Is there a gap in a qubit chain with the moves 010 ↔ 100 and 011 ↔ 101?

Each site of an infinite chain has the states |0⟩, |1⟩, and H = Σhᵢ, where hᵢ acts on 3 consecutive sites as P₁ + P₂, with orthogonal projectors on
P₁: 2|010⟩ − 3|100⟩
P₂: 2|011⟩ − |101⟩
Bound Δ, the infimum of the positive spectrum over all finite defects and domain walls between zero-energy states.

All bounds are rounded outwards (lower ones down, upper ones up). The percentage width comes from the printed bounds, as does the percentage after “at least”, which is rounded down.

The moves conserve the count N(1). Up to period 3, the repeating patterns on which no term acts are 0 and 1.

Upper bounds. H maps a finite defect in such patterns only to other shapes and positions of it, and any positive level among these is at least Δ (z is the Bloch phase per step, tried at ±1). A search of hundreds of defects for low levels gave these examples:
- …111 0 111… only hops, in steps of 1. On it 5H = 5 − 2z − 2z⁻¹. At z = 1 this is 1/5.
- …000 1 000… only hops, in steps of 1. On it 13H = 13 − 6z − 6z⁻¹. At z = 1 this is 1/13.

On 4 sites, h₁+h₂ splits the strings on which it acts into connected classes:
0010 0100 1000: [[4,−6,0], [−6,13,−6], [0,−6,9]]/13, eigenvalues 0, 7/13, 19/13
0011 0101 1001 (and 1 more with this spectrum): [[52,−26,0], [−26,33,−30], [0,−30,45]]/65, characteristic polynomial x(65x² − 130x + 61), eigenvalues 0, (65 − 2√65)/65, (65 + 2√65)/65
0111 1011 1101: [[4,−2,0], [−2,5,−2], [0,−2,1]]/5, eigenvalues 0, 3/5, 7/5

On 5 sites, h₁+h₂+h₃ has these lowest classes:
00010 00100 01000 10000: [[4,−6,0,0], [−6,13,−6,0], [0,−6,13,−6], [0,0,−6,9]]/13, characteristic polynomial x(x − 1)(169x² − 338x + 97), eigenvalues 0, (13 − 6√2)/13, 1, (13 + 6√2)/13
00011 00101 01001 10001: [[52,−26,0,0], [−26,33,−30,0], [0,−30,65,−30], [0,0,−30,45]]/65, characteristic polynomial x(x − 1)(845x² − 1690x + 613), eigenvalues 0, (65 − 2√290)/65, 1, (65 + 2√290)/65
00110 01010 01100 10010 10100 11000: [[52,−26,0,0,0,0], [−26,53,−30,−30,0,0], [0,−30,97,0,−26,0], [0,−30,0,65,−30,0], [0,0,−26,−30,78,−30], [0,0,0,0,−30,45]]/65, eigenvalues 0.0235, 0.415, 0.826, 1.23, …
00111 01011 01101 10011 10101 11001: [[52,−26,0,0,0,0], [−26,85,−26,−30,0,0], [0,−26,65,0,−26,0], [0,−30,0,97,−26,0], [0,0,−26,−26,46,−30], [0,0,0,0,−30,45]]/65, eigenvalues 0.0159, 0.481, 0.828, 1.22, …
01111 10111 11011 11101: [[4,−2,0,0], [−2,5,−2,0], [0,−2,5,−2], [0,0,−2,1]]/5, characteristic polynomial x(x − 1)(25x² − 50x + 17), eigenvalues 0, (5 − 2√2)/5, 1, (5 + 2√2)/5

Lower bounds. Let εₘ be the least nonzero level of m consecutive terms with open ends. Terms more than 2 apart commute, so their products are ≥ 0, and ‖h‖ ≤ 1. Squaring the block and adding its translates, as Knabe did, then gives Δ ≥ (mεₘ − 2²)/(m − 2), which no length below makes positive. More flexibly, a semidefinite program makes Σᵢⱼhᵢhⱼ/(m − |i − j|) − γΣhᵢ/m + Y⊗1 − 1⊗Y ≥ 0 on the block, where Y acts on the excited states of m − 1 terms, within each class of strings that they connect. Over all translates Y cancels and only distant products are missing, so H² ≥ γH and Δ ≥ γ.
m | largest matrix | εₘ ≥ | in the class of | unknowns in Y | γ | seconds
3 | 6 | 0.0158 | 00111 | 12 | fails (≈ −1.0) | 0.02
4 | 10 | 0.0174 | 001111 | 66 | 0.0667 | 0.06
5 | 20 | 0.0174 | 0011111 | 260 | 0.0769230 | 0.1
6 | 35 | 0.0174 | 00111111 | – | not run | 0.02
7 | 70 | 0.0174 | 001111111 | – | not run | 0.03
8 | 126 | 0.0173 | 0011111111 | – | not run | 0.07
9 | 252 | 0.0173 | 00111111111 | – | not run | 0.2

What mattered at m = 5. Each version of that inequality is limited by a worst block state (uncertified), whose products at distance 0, 1, … add up to about the best γ, in units of its energy. With Y = 0 it has 1, 6, 46, 6, 41% of its energy on successive terms, whereas Y forces equal shares.
version | % of its energy in the leading parts of h | products by distance | γ
Y = 0 | P₂: 55, P₁: 45 | 1.000, −0.069, −1.548, 0.009, 0.001 | none
no products beyond distance 2 | P₁: 95, P₂: 5 | 1.0000, −0.5084, −0.4202 | 0.0713
full | P₁: 100 | 1.0000, −0.9231, ≈0, ≈0, ≈0 | 0.0769230

So 0.0769230 ≤ Δ ≤ 1/13, a width of under 0.001% of the upper bound. The level ε₉ ≤ 0.0174, with ≈0, ≈0, ≈0, <1, 1, 7, 46, 6, 40% of its energy on successive terms, lies at least 77% below Δ: the ends put it inside the bulk gap.